A sum of squares for a compass model on an infinite decorated chain of three sites per cell

Each site has a spin ½ with Pauli matrices X, Y, Z, and a string is a product of these. H is the sum of h over all shifts of the site numbers by multiples of 3. Enclose the ground-state energy per cell, e₀, for
  (a) h = Z₁Z₂ + Z₁Z₃ + X₂X₃ + X₂X₄ + Y₃Y₅ + X₃X₆
  (b) h = 3Z₁Z₂ + X₁X₃ + 3Y₂Y₃ + Z₂Z₄ + 3X₃X₅ + Z₃Z₆

Bounds are rounded outwards (lower ones down, upper ones up). Unless stated otherwise, percentages come from the rounded numbers as printed.

(a) Giving each term its own lowest eigenvalue, e₀ ≥ −6. The aim is to write the energy as a constant plus squares A†A, whose means cannot be negative. H is unchanged by shifts. Average the ground state over them, and write ≃ between operators that then have equal means. In A†A, two strings with real coefficients leave a cross term only if they commute, and a relative factor i reverses that. Take
  A₁ = 10 + 5Z₁Z₃ + 2Y₃Y₅ + 9X₃X₆ − Z₂Z₃
    A₁² = 211 + 100Z₁Z₃ + 40Y₃Y₅ + 180X₃X₆ − 20Z₂Z₃ − 10Z₁Z₂
  A₂ = 5 + 3Y₃Y₅ + 3Z₄Z₅ + 3X₅X₆ + X₅X₇ − iY₃Z₅X₇ + iZ₄Y₅X₇ + X₆X₇
    A₂†A₂ = 56 + 28Y₃Y₅ + 28Z₄Z₅ + 32X₅X₆ + 28X₅X₇ + 16X₆X₇ ≃ 56 + 28Y₃Y₅ + 28Z₁Z₂ + 32X₂X₃ + 28X₂X₄ + 16X₃X₄
  A₃ = 4 + X₂X₄ + Z₄Z₅ + 2Z₄Z₆ − 2X₃X₄
    A₃² = 26 + 8X₂X₄ + 8Z₄Z₅ + 16Z₄Z₆ − 16X₃X₄ − 4X₂X₃ + 4Z₅Z₆ ≃ 26 + 8X₂X₄ + 8Z₁Z₂ + 16Z₁Z₃ − 16X₃X₄ − 4X₂X₃ + 4Z₂Z₃
Let W = A₁² + 5A₂†A₂ + 5A₃², and compare it with the energy term by term:
operator | coefficient in W | in 180h
Z₁Z₂ | −10 + 5·28 + 5·8 = 170 | 180
Z₁Z₃ | 100 + 5·16 = 180 | 180
X₂X₃ | 5·32 + 5·(−4) = 140 | 180
X₂X₄ | 5·28 + 5·8 = 180 | 180
Y₃Y₅ | 40 + 5·28 = 180 | 180
X₃X₆ | 180 | 180
Z₂Z₃ | −20 + 5·4 = 0 | 0
X₃X₄ | 5·16 + 5·(−16) = 0 | 0
1 | 211 + 5·56 + 5·26 = 621 | 0
So 180h ≃ W − 621 + 10Z₁Z₂ + 40X₂X₃. As ⟨W⟩ ≥ 0 and no string's mean exceeds 1 in size, e₀ ≥ (−621 − 10 − 40)/180 = −671/180 ≥ −3.7278.

For an upper bound, take these blocks side by side (unnormalized, with Z = 1 on ↑), repeated every six sites:
  3|↑↑↑⟩ − 3|↑↑↓⟩ + 4|↑↓↑⟩ − 5|↑↓↓⟩ + 4|↓↑↑⟩ − 3|↓↑↓⟩ + 3|↓↓↑⟩ − 2|↓↓↓⟩ on sites 1, 2 and 3, with ⟨X₁⟩ = 86/97, ⟨X₂⟩ = 90/97, ⟨Y₂⟩ = ⟨Y₃⟩ = 0, ⟨X₃⟩ = −94/97, ⟨Z₁Z₂⟩ = −35/97, ⟨Z₁Z₃⟩ = −21/97, ⟨X₂X₃⟩ = −88/97
  3|↑↑↑⟩ + 4|↑↑↓⟩ − 4|↑↓↑⟩ − 6|↑↓↓⟩ − 6|↓↑↑⟩ − 4|↓↑↓⟩ + 4|↓↓↑⟩ + 3|↓↓↓⟩ on sites 4, 5 and 6, with ⟨X₄⟩ = ⟨X₅X₆⟩ = −68/77, ⟨X₅⟩ = −72/77, ⟨Y₅⟩ = ⟨Y₆⟩ = 0, ⟨X₆⟩ = 72/77, ⟨Z₄Z₅⟩ = ⟨Z₄Z₆⟩ = −27/77
A term's mean is the product of its parts' means in the blocks. The terms of h and of its shift by 3 give e₀ ≤ [−35/97 − 21/97 − 88/97 + (90/97)·(−68/77) + (−94/97)·(72/77) − 27/77 − 27/77 − 68/77 + (−72/77)·(86/97) + (72/77)·(−94/97)]/2 ≤ −3.2648.

Hence −3.7278 ≤ e₀ ≤ −3.2648, a gap of 14% of the trial energy's depth below the spectrum's mean (at 0). A ring of 12 sites gives −3.405 (uncertified). Of the unrounded lower bound's slack in that ring, in shares rounded to add up, the squares in turn hold 30%, 27%, 23%, and the leftover terms 20%.

(b) Term by term, e₀ ≥ −12. Average as before. Take
  A₁ = 6X₃X₅ − 3X₄X₆ − 5iX₃Y₅Z₇ + 2Z₄Z₇
    A₁†A₁ = 74 − 36X₃X₄X₅X₆ + 60Z₅Z₇ + 24X₃Z₄X₅Z₇ ≃ 74 − 36X₃X₄X₅X₆ + 60Z₂Z₄ + 24X₃Z₄X₅Z₇
  A₂ = 10 + 5X₃X₅ + 6Z₄Z₅ + 2X₄X₆ + 5Y₅Y₆ + iZ₃Y₅X₆ − iX₃Y₅Z₇
    A₂†A₂ = 192 + 100X₃X₅ + 120Z₄Z₅ + 40X₄X₆ + 100Y₅Y₆ + 20X₃X₄X₅X₆ + 10Z₅Z₇ + 12Z₃Z₄X₅X₆ − 12X₃Z₄X₅Z₇ + 10Z₃Z₆ ≃ 192 + 100X₃X₅ + 120Z₁Z₂ + 40X₁X₃ + 100Y₂Y₃ + 20X₃X₄X₅X₆ + 10Z₂Z₄ + 12Z₃Z₄X₅X₆ − 12X₃Z₄X₅Z₇ + 10Z₃Z₆
  A₃ = 5 + 2Y₂Y₃ + 2X₃X₅ + 3Z₃Z₆ − 2iZ₄X₅Y₆
    A₃†A₃ = 46 + 20Y₂Y₃ + 20X₃X₅ + 30Z₃Z₆ − 12Z₃Z₄X₅X₆
Let W = A₁†A₁ + 2A₂†A₂ + 2A₃†A₃:
operator | in W | in 80h
Z₁Z₂ | 2·120 = 240 | 240
X₁X₃ | 2·40 = 80 | 80
Y₂Y₃ | 2·100 + 2·20 = 240 | 240
Z₂Z₄ | 60 + 2·10 = 80 | 80
X₃X₅ | 2·100 + 2·20 = 240 | 240
Z₃Z₆ | 2·10 + 2·30 = 80 | 80
X₃X₄X₅X₆ | −36 + 2·20 = 4 | 0
X₃Z₄X₅Z₇ | 24 + 2·(−12) = 0 | 0
Z₃Z₄X₅X₆ | 2·12 + 2·(−12) = 0 | 0
1 | 74 + 2·192 + 2·46 = 550 | 0
So 80h ≃ W − 550 − 4X₃X₄X₅X₆. Thus e₀ ≥ (−550 − 4)/80 = −6.925.

For an upper bound, start from the uniform mixture with Z₁Z₂ = Z₂Z₄ = Z₃Z₆ = −1, repeated every three sites. With c = cos θ and s = sin θ, U = exp(iθG/2) has U†PU = cP + i·sPG if P anticommutes with G. Apply U, with all its repeats, in turn for
  G = X₃Y₅Z₇, c₁ = 15/17, s₁ = −8/17
  G = Z₁X₂Y₃, c₂ = 12/13, s₂ = 5/13
Only products of the fixed strings have nonzero means in the starting state, so ⟨Z₁Z₂⟩ = ⟨Z₂Z₄⟩ = −c₁c₂ = −180/221, ⟨X₁X₃⟩ = 0, ⟨Y₂Y₃⟩ = −c₁s₂ = −75/221, ⟨X₃X₅⟩ = s₁c₂ = −96/221, ⟨Z₃Z₆⟩ = −c₁²c₂² = −32400/48841. This gives ⟨h⟩ = 3·(−180/221) + 3·(−75/221) − 180/221 + 3·(−96/221) − 32400/48841 ≤ −6.2425.

Hence −6.925 ≤ e₀ ≤ −6.2425, a gap of 11% of the trial energy's depth below the spectrum's mean (at 0). A ring of 12 sites gives −6.440. The squares hold 30%, 26%, 36%, and the leftover terms 8%.